Rydberg blockade on a 26-site patch of the triangular lattice, at detuning Δ = 2

26 atoms sit on a triangular grid of spacing 1 (dots are empty):
 1   2   3   4   .
   5   6   7   8   .
 9  10  11  12  13
  14  15  16  17  18
 .  19  20  21  22
   .  23  24  25  26
A radius of 1.3 blockades 59 pairs. No such pair may be doubly excited. In units of half the Rabi frequency, H = −Σ σˣᵢ − Δk on the allowed configurations, where k counts excited atoms and Δ = 2. Bound the lowest energy E₀.

Bounds, including those on Hψ/ψ, ⟨k⟩ and the cliques' levels, are rounded outwards (lower ones down, upper ones up). Widths come from the printed bounds.

Keeping the blockade only inside the cliques {1}, {2,3,6}, {4,7,8}, {5,9,10}, {11,12,16}, {13,17,18}, {14,15,19}, {20,23,24}, {21}, {22,25,26} enlarges the space, which can only lower the energy. Each clique is then a superatom whose drive grows as √size, with lowest level −(2 + √(4 + 4×3))/2 = −3 and −(2 + √(4 + 4×1))/2 > −2.415, so E₀ ≥ −8×3 − 2×2.415 = −28.83.

Off-diagonal elements are ≤ 0, so E₀ ≥ min Hψ/ψ for any ψ > 0 (Barta). The N(k) configurations with k excitations leave at most F(k) atoms free to be excited. Take ψ = 1.11ᵏ. Then Hψ/ψ (last column) is lowest for an excited set that leaves the most free:
k | N | such a set | its free atoms | F | −k/1.11 − 2k − 1.11F ≥
0 | 1 | {} | {1…26} | 26 | −28.86
1 | 26 | {1} | {3,4,6…26} | 23 | −28.44
2 | 266 | {1,9} | {3,4,6,7,8,11,12,13,15…26} | 20 | −28.01
3 | 1382 | {1,9,26} | {3,4,6,7,8,11,12,13,15…21,23,24} | 17 | −27.58
4 | 3934 | {1,4,6,9} | {12,13,15…26} | 14 | −27.15
5 | 6196 | {1,3,8,18,26} | {9,10,11,14,15,16,19,20,21,23,24} | 11 | −26.72
6 | 5229 | {1,3,8,9,18,26} | {11,15,16,19,20,21,23,24} | 8 | −26.29
7 | 2200 | {1,4,6,9,12,18,26} | {15,19,20,21,23,24} | 6 | −26.97
8 | 413 | {1,4,6,9,12,15,18,23} | {21,25,26} | 3 | −26.54
9 | 32 | {1,4,6,9,12,15,18,21,23} | {26} | 1 | −27.22
10 | 1 | {1,4,6,9,12,15,18,21,23,26} | {} | 0 | −29.01
So this ψ gives E₀ ≥ −29.01. From above, ψ = 5.2ᵏ weights the rows by N×27.04ᵏ, mostly k = 7 (3.9%), k = 8 (19.7%), k = 9 (41.2%) and k = 10 (34.8%). The unrounded weights give ⟨k⟩ ≥ 9.063, so E₀ ≤ −(2 + 2/5.2)⟨k⟩ ≤ −21.61.

Now let ψ be any function of k. Barta gives E₀ ≥ −26.78 if every ratio r(k) = ψ(k+1)/ψ(k) has F(k)r(k) ≤ 26.78 − 2k − k/r(k−1). Rounding each down:
  r(0) = 26.78/26 → 1.03
  r(1) = (26.78 − 2 − 1/1.03)/23 → 1.0351
  r(2) = (26.78 − 4 − 2/1.0351)/20 → 1.0423
  r(3) = (26.78 − 6 − 3/1.0423)/17 → 1.053
  r(4) = (26.78 − 8 − 4/1.053)/14 → 1.07
  r(5) = (26.78 − 10 − 5/1.07)/11 → 1.1006
  r(6) = (26.78 − 12 − 6/1.1006)/8 → 1.166
  r(7) = (26.78 − 14 − 7/1.166)/6 → 1.1294
  r(8) = (26.78 − 16 − 8/1.1294)/3 → 1.2321
  r(9) = (26.78 − 18 − 9/1.2321)/1 → 1.4753
and finally 26.78 − 20 − 10/1.4753 ≈ 0.0017 ≥ 0. This is a tridiagonal eigenproblem with squared off-diagonals (k+1)F(k) = 26, 46, 60, 68, 70, 66, 56, 48, 27, 10. Rayleigh's upper bound replaces F(k) by its mean (k+1)N(k+1)/N(k), giving 26, 2²×266/26 ≈ 40.9, 3²×1382/266 ≈ 46.8, 4²×3934/1382 ≈ 45.5, 5²×6196/3934 ≈ 39.4, 6²×5229/6196 ≈ 30.4, 7²×2200/5229 ≈ 20.6, 8²×413/2200 ≈ 12.0, 9²×32/413 ≈ 6.28, 10²×1/32 ≈ 3.13.

Or each excited atom brings its own factor:
atoms | neighbours | factor | true occupation ≈
1, 26 | 1: {2,5} | 1.56 | 0.84
4, 23 | 4: {3,7,8} | 1.44 | 0.83
9, 18 | 9: {5,10,14} | 1.5 | 0.84
2, 25 | 2: {1,3,5,6} | 0.6 | 0.003
3, 24 | 3: {2,4,6,7} | 0.93 | 0.004
8, 19 | 8: {4,7,12,13} | 0.93 | 0.004
13, 14 | 13: {8,12,17,18} | 0.72 | 0.003
5, 22 | 5: {1,2,6,9,10} | 0.72 | 0.0002
6, 21 | 6: {2,3,5,7,10,11} | 1.44 | 0.83
7, 20 | 7: {3,4,6,8,11,12} | 0.6 | 0.0002
10, 17 | 10: {5,6,9,11,14,15} | 0.73 | 0.0002
11, 16 | 11: {6,7,10,12,15,16} | 0.83 | 0.0003
12, 15 | 12: {7,8,11,13,16,17} | 1.39 | 0.83
Of the 19,680 configurations, none is worse than the first of these three:
  {2,7,10,13,16,19,22,24} excited, none free: −16 − 2/0.6 − 1/0.73 − 2/0.72 − 1/0.83 − 2/0.93 ≥ −26.837
  {1,4,6,9,12,15,18,21,23,26} excited, none free: −20 − 2/1.56 − 4/1.44 − 2/1.5 − 2/1.39 ≥ −26.833
  {1,4,6,9,13,16,19,22,24} excited, none free: −18 − 1/1.56 − 2/1.44 − 1/1.5 − 2/0.72 − 1/0.83 − 2/0.93 ≥ −26.830
So E₀ ≥ −26.837, against −29.01 with one factor.

Barta's and Rayleigh's bounds, each optimized separately, with parameters counted after symmetry and widths relative to the 4.2184 that driving provably gains below −20:
  ψ(k), from the two tridiagonal eigenvalues (10 parameters): [−26.7797, −21.8001], 118%
  a factor per excited atom (13 parameters, 0.2 s): [−26.8199, −24.2134], 62%
  × a function of k (22 parameters, 0.3 s): [−25.4512, −24.2144], 29%
  × a factor per free atom (34 parameters, 1 s): [−24.3438, −24.2182], 3.0%
  × pair factors at distance 2 in the blockade graph (72 parameters, 15 s): [−24.2476, −24.2184], 0.69%
  eigenvector (all 19,680 configurations): [−24.2185, −24.2184]

Eigenvectors also give E₀ ≥ −22.155 at Δ = 1.75 and −26.3531 at 2.25. By concavity in Δ, the ground state's ⟨k⟩ lies between 4(24.2184 − 22.155) = 8.2536 and 4(26.3531 − 24.2184) = 8.5388.